Stability against breakup of charges (+4, −1, −1, −2) of masses (∞, 1.5, 1.5, 1) in a plane

Four point charges move in a continuous plane, with H = Σ pᵢ²/2mᵢ + Σᵢ<ⱼ qᵢqⱼ/rᵢⱼ and ħ = 1. Particles 1 to 4 have charges +4, −1, −1, −2 and masses ∞, 1.5, 1.5, 1. E is the bottom of the spectrum, with identical particles symmetric in space. Labels such as 12 name groups of particles. Is there a bound state, and by how much?

All bounds are rounded outwards (lower ones down, upper ones up). Percentages come from the printed numbers and, except the first trial function's, are rounded down.

By the HVZ theorem the continuum starts at the lowest breakup into two fragments. A trial energy proves binding only against lower bounds on those. A fragment with no attraction counts as 0, and a pair with attraction −g/r and ν = 1/mᵢ + 1/mⱼ has −2g²/ν. Triples are bounded below by a verified local energy (Barta) or by their pairs. Upper bounds come from Gaussians or from their own breakups. Rounded outwards:
12, 13: g = 4, ν = 2/3, energy −48
14: g = 8, ν = 1, energy −128
123: [−82.983, −82.796], at least 72% below its pair 12
124, 134: [−147.912, −147.467], at least 15% below its pair 14

The breakups, up to symmetry, are:
fragments | their charges | energy
124 + 3 | +1, −1 | [−147.912, −147.467]
14 + 23 | +2, −2 | −128
123 + 4 | +2, −2 | [−82.983, −82.796]
12 + 34 | +3, −3 | −48
234 + 1 | −4, +4 | 0
The lowest is 124 + 3. If the lowest breakup has oppositely charged fragments, their 1/r tail binds them. Here every breakup is of that type. So the system is bound whatever a trial function gives.

A first trial function is exp(−Σ aᵢⱼrᵢⱼ²), with a₁₂ = a₁₃ = 15, a₁₄ = 96 and the rest zero. Its kinetic energy is Σaν ≈ (2 × 15 × 2/3 + 96 × 1) ≈ 116.0. Each ⟨1/r⟩ is √(2π/Ω), where Ω is the pair's resistance in a network of conductances aᵢⱼ: Ω₁₂ = Ω₁₃ = 0.06667, Ω₁₄ = 0.01042, Ω₂₃ = 0.1333, Ω₂₄ = Ω₃₄ = 0.07708. The potential energy is −8 × 9.708 − 8 × 24.56 + 6.866 + 4 × 9.029 ≈ −231.2. The total, about −115.2, is 22% short of −147.912.

Sums of such Gaussians, symmetrized and with every aᵢⱼ locally optimized as a random search adds terms, under a growing cap on their widths, give in ball arithmetic the upper bounds U. Margins are relative, and rounded down.
Gaussians | U | margin below −147.912 | below −147.467 (no proof) | seconds
1 | −119.6 | −19.2% | −18.9% | 0.02
3 | −147.6 | −0.211% | 0.0901% | 0.06
8 | −156.0 | 5.46% | 5.78% | 0.2
20 | −157.732 | 6.63% | 6.96% | 1.0
60 | −158.043 | 6.84% | 7.17% | 2.8
200 | −158.066 | 6.86% | 7.18% | 11

U first passes −147.912 with eight Gaussians. The system is bound, by at least 10.1. A separate splitting of H into triples gives E ≥ −160.42, so the binding energy is at most 13.0.

In the last trial state (⟨1/r⟩ is rounded so as to raise the energy, and ⟨r⟩ is uncertified):
pairs | qᵢqⱼ | ⟨1/r⟩ | ⟨r⟩ | ⟨r⟩ of the pair alone
12, 13 | −4 | 16.342 | 0.138 | 0.0833
14 | −8 | 29.709 | 0.0695 | 0.0625
23 | +1 | 8.3194 | 0.213 | –
24, 34 | +2 | 10.993 | 0.164 | –